Onsager's bound for 50 line charges in an anisotropic harmonic trap

50 classical line charges (or point vortices) move in a plane: 40 of kind A (charge q = 1) and 10 of kind B (charge q = 3). A pair at distance r has the energy −qq′ ln r, and the trap gives each particle q(x² + 4y²)/2. Enclose the lowest energy E₀.

Bounds are rounded outwards (lower ones down, upper ones up). Gaps come from the printed bounds.

Onsager's idea is to smear each charge over a disc of radius a. By Newton's theorem that can only lower the repulsions, and it adds the self-energy q²(1/8 − ½ ln a). The result is a charged fluid, whose energy is convex in its density, so it can't lie below the fluid's equilibrium.

The fluid. A uniform ellipse with charge Q = 70 and semi-axes X, Y has the inner field 2Q(x/X, y/Y)/(X + Y). To cancel the trap it needs X(X + Y) = 140 and Y(X + Y) = 35. So (X + Y)² = 175, X = 10.583 and Y = 2.6458. Its energy is Q²[3/8 − ½ ln((X + Y)/2)] = 4900[3/8 − ¼ ln(175/4)] = −2791.152.

Smearing also raises a particle's trap energy by (5/8)qa². The two costs are least at a² = (2/5)q, when the disc has the fluid's density, and then total q²(3/8 − ½ ln a). The table uses the unrounded a.
kind | a | cost each | cost in all
A | 0.6325 | 0.60407 | 24.163
B | 1.0954 | 2.96478 | 29.648
Subtracting 53.811 gives E₀ ≥ −2844.963.

The best of 300 numerical descents gives −2844.963 ≤ E₀ ≤ −2844.557. Smearing adds 13.00 to each of its second moments Σqx², which the table compares with the fluid's.
axis | fluid's edge | farthest particle | fluid's moment | crystal's | smeared crystal's
x | 10.58 | 9.46 | 1960 | 1946 | 1959
y | 2.65 | 2.13 | 122.5 | 109.8 | 122.8

Overlapping discs account for 12.5% of the gap (uncertified, from unrounded values): 50 AA pairs within 1.26, the closest at 1.05 (4.9%); 33 AB pairs within 1.73, the closest at 1.48 (5.3%) and 5 BB pairs within 2.19, the closest at 1.94 (2.3%). The rest is the smeared crystal's energy above the fluid's. Relative to Σq² = 130, the gap is 0.31%. Other shapes, each at its best size, do no better:
smearing | lower bound | gap
hollow rings | −2851.25 | 5.1%
Gaussian clouds | −2847.48 | 2.2%
discs of one radius, 0.862 | −2849.57 | 3.9%